Sums of squares for the J₁–J₂ Heisenberg chain

Each site n ∈ ℤ has a spin ½, with Pauli matrices Xₙ, Yₙ, Zₙ, and

H = Σₙ [XₙXₙ₊₁ + YₙYₙ₊₁ + ZₙZₙ₊₁ + 0.5 (XₙXₙ₊₂ + YₙYₙ₊₂ + ZₙZₙ₊₂)].

Bound the ground-state energy per site, e, by writing H as a constant plus squares.

Bounds are rounded outwards (lower ones down, upper ones up). Gaps come from the printed numbers.

Term by term, e ≥ −4.5. Anticommuting terms do better: (X₁X₂ + 0.5Y₁Y₃ + Z₂Z₃)² = 2.25 and (0.5X₁X₃ + Y₂Y₃ + 0.5Z₃Z₅)² = 1.5, so e ≥ −1.5 − √1.5 ≥ −2.725.

A square A†A has a nonnegative mean, and a Pauli string's lies in [−1, 1]. Write ≃ for equality once summed over translates.
A = X₁X₂ − Y₁Y₂ + X₂X₃ − Y₂Y₃ + X₁X₃ − Y₁Y₃ has A†A = 6 + 2X₁X₂ + 2Y₁Y₂ + 2Z₁Z₂ + 2X₂X₃ + 2Y₂Y₃ + 2Z₂Z₃ + 2X₁X₃ + 2Y₁Y₃ + 2Z₁Z₃ ≃ 6 + 4X₁X₂ + 4Y₁Y₂ + 4Z₁Z₂ + 2X₁X₃ + 2Y₁Y₃ + 2Z₁Z₃.
The summand of H is then ≃ 0.25 A†A − 1.5, so e ≥ −1.5.

Matrix-product states of bond dimension χ give e ≤ −1.499999 (χ = 2 to 32). So the certificate is tight to 0.000001. The best product state found has −0.750000, which puts the correlation energy at about 0.749999. Gaps to −1.499999 below are fractions of that.

A semidefinite program finds the best squares built from all strings, of limited length, in a window of sites, with leftover terms of H bounded by their size:

most factors | most sites spanned | window | strings | e ≥ | gap | time
1 | 1 | 4 | 13 | −2.25001 | 100% | 0.01 s
1 | 1 | 12 | 37 | −2.25001 | 100% | 0.02 s
2 | 2 | 4 | 40 | −1.902 | 54% | 0.02 s
2 | 2 | 10 | 112 | −1.830 | 44% | 0.05 s
2 | 3 | 6 | 100 | −1.500001 | 0.00027% | 0.04 s

So −1.5 ≤ e ≤ −1.499999.

uncertified mean | best row's optimum | trial state
XₙXₙ₊₁ | −0.431 | −0.500
YₙYₙ₊₁ | −0.431 | −0.500
ZₙZₙ₊₁ | −0.431 | −0.500
XₙXₙ₊₂ | −0.138 | 0.000
YₙYₙ₊₂ | −0.138 | 0.000
ZₙZₙ₊₂ | −0.138 | 0.000